Ground-state bootstrap of a double well coupled to two harmonic modes

On the whole of ℝ³, with ħ = 1, H = ½(p_x² + p_y² + p_z²) + V and
  V = 0.5(x² − 2)² + 0.1x + (y − x/2)² + (z − x)².
Bound the ground energy E₀ on both sides.

Bounds, including derived ones, are rounded outwards (lower ones down, upper ones up). Widths, growth factors and percentages come from the printed numbers, and keep two significant digits.

Expanded, V = 0.5x⁴ − 0.75x² − xy − 2xz + y² + z² + 0.1x + 2. The partial derivatives of V are
  V_x = 2x³ − 1.5x − y − 2z + 0.1
  V_y = −x + 2y
  V_z = −2x + 2z
Stationarity, ⟨[H, O]⟩ = 0, gives
  O = xp_x: ⟨p_x²⟩ = 2⟨x⁴⟩ − 1.5⟨x²⟩ − ⟨xy⟩ − 2⟨xz⟩ + 0.1⟨x⟩
  O = yp_y: ⟨p_y²⟩ = −⟨xy⟩ + 2⟨y²⟩
  O = zp_z: ⟨p_z²⟩ = −2⟨xz⟩ + 2⟨z²⟩
  O = p_x: 2⟨x³⟩ − 1.5⟨x⟩ − ⟨y⟩ − 2⟨z⟩ + 0.1 = 0
  O = p_y: −⟨x⟩ + 2⟨y⟩ = 0
So E₀ = ⟨ε⟩, with ε = 1.5x⁴ − 1.5x² − 2xy − 4xz + 2y² + 2z² + 0.15x + 2.

Every state has ⟨O†O⟩ ≥ 0, and the ground state also has ⟨O†[H, O]⟩ ≥ 0, as O cannot lower its energy. For O = ∂_x + W, with a polynomial W, these are ⟨P⟩ ≥ 0 and ⟨N⟩ ≥ 0, where
  P = xV_x + W² − W_x, N = ½V_xx − 2WV_x + 0.5|∇W|², and likewise in the other variables.

From below:
  O = ∂_x + 0.19 + 1.2x − 0.42y − 0.85z − 0.09x²: P₁ = 2.0081x⁴ − 0.216x³ + 0.0756x²y + 0.153x²z − 0.0942x² − 2.008xy − 4.04xz + 0.1764y² + 0.714yz + 0.7225z² + 0.736x − 0.1596y − 0.323z − 1.1639
  O = ∂_y + 0.08 − 0.42x + 1.3y − 0.16z − 0.04x²: P₂ = 0.0016x⁴ + 0.0336x³ − 0.104x²y + 0.0128x²z + 0.17x² − 2.092xy + 0.1344xz + 3.69y² − 0.416yz + 0.0256z² − 0.0672x + 0.208y − 0.0256z − 1.2936
  O = ∂_z + 0.17 − 0.85x − 0.16y + z − 0.08x²: P₃ = 0.0064x⁴ + 0.136x³ + 0.0256x²y − 0.16x²z + 0.6953x² + 0.272xy − 3.7xz + 0.0256y² − 0.32yz + 3z² − 0.289x − 0.0544y + 0.34z − 0.9711
  ε − 0.5P₁ − 0.5P₂ − 0.5P₃ = 0.49195x⁴ + 0.0232x³ + 0.0014x²y − 0.0029x²z − 1.88555x² − 0.086xy − 0.1972xz + 0.054y² + 0.011yz + 0.12595z² − 0.0399x + 0.003y + 0.0043z + 3.7143
This equals 1.65 + vᵀGv, where the positive pivots of G's Gaussian elimination show that it is a sum of squares:
  v = (z, y, x², x, 1), G = [0.12595, 0.0055, −0.00145, −0.0986, 0.00215; 0.0055, 0.054, 0.0007, −0.043, 0.0015; −0.00145, 0.0007, 0.49195, 0.0116, −1; −0.0986, −0.043, 0.0116, 0.11445, −0.01995; 0.00215, 0.0015, −1, −0.01995, 2.0643], pivots ≈ 0.13, 0.054, 0.49, 0.0092, 0.029
Hence E₀ ≥ 1.65.

Give weight 1 to x and weight 2 to y, z and each momentum. Both conditions, for all O up to a total weight, and stationarity, for products of two such O, form a semidefinite program in the moments. Its least and greatest ⟨H⟩ bound E₀, and its duals are checked exactly. The width between the bounds is relative to the zero-point energy, E₀ − min V ≈ 2.85.

constraints | free moments | lower | upper | width | seconds
⟨V⟩ with position moments only | 13 | −0.1421 | none | — | 0.01
weight 2, without ⟨O†[H, O]⟩ ≥ 0 | 9 | 1.79 | none | — | 0.02
weight 2 (8 operators) | 10 | 1.79 | 3.26 | 0.52 | 0.04
weight 3 (14 operators) | 28 | 2.60 | 3.22 | 0.22 | 0.09
weight 4 (35 operators) | 60 | 2.71211 | 2.92 | 0.073 | 0.9
weight 5 (56 operators) | 136 | 2.712846 | 2.7224 | 0.0034 | 6
weight 6 (112 operators) | 221 | 2.71292321 | 2.7129253 | 7.3×10⁻⁷ | 86

Trial states give E₀ ≤ 2.812 (Hartree product) and E₀ ≤ 2.71292354 (24 oscillator states a variable). The bootstrap's upper bound passes the first at weight 5.

With constraints left out at weight 4, each bound's distance from the opposite end of the best interval, [2.71292321, 2.71292354], grows by the factor in brackets:

restriction | lower | upper
⟨O†O⟩ only without momenta | 1.80 (×1100) | 3.01 (×1.4)
⟨O†[H, O]⟩ ≥ 0 only to weight 3, stationarity kept | 2.624 (×110) | 3.22 (×2.4)
no O of weight 4 acts on x | 2.613 (×120) | 3.22 (×2.4)
no O of weight 4 acts on y | 2.7118 (×1.4) | 2.93 (×1.0)
no O of weight 4 acts on z | 2.7110 (×2.4) | 2.95 (×1.1)

The same constraints bound other means. The further columns are uncertified.

mean of | certified at weight 4 | a loose optimum at weight 2, without ⟨O†[H, O]⟩ ≥ 0 | Hartree product state
x | [−1.2, 0.9] | −0.012 | −1.23
y | [−0.6, 0.5] | −0.0062 | −0.62
z | [−1.2, 0.9] | −0.012 | −1.23
x² | [1.37, 1.63] | 2.02 | 1.70
y² | [0.642, 0.720] | 0.78 | 0.73
z² | [1.50, 1.82] | 2.06 | 1.87
xy | [0.60, 0.75] | 0.90 | 0.76
yz | [0.57, 0.74] | 0.85 | 0.76
xz | [1.20, 1.50] | 1.79 | 1.51

The covariance of x and y is in [−0.2, 1.4], which leaves its sign open. A Gaussian with variances 0.17, 0.35 and 0.35, centred at (−1.2, −0.62, −1.2), gives E₀ ≤ 2.838, above the best upper bound by 4.4% of the zero-point energy. The harmonic approximation min V + ½Σω, with min V ≈ −0.142 and ω ≈ 1.21, 1.41, 3.35, gives 2.843, which is provably too high.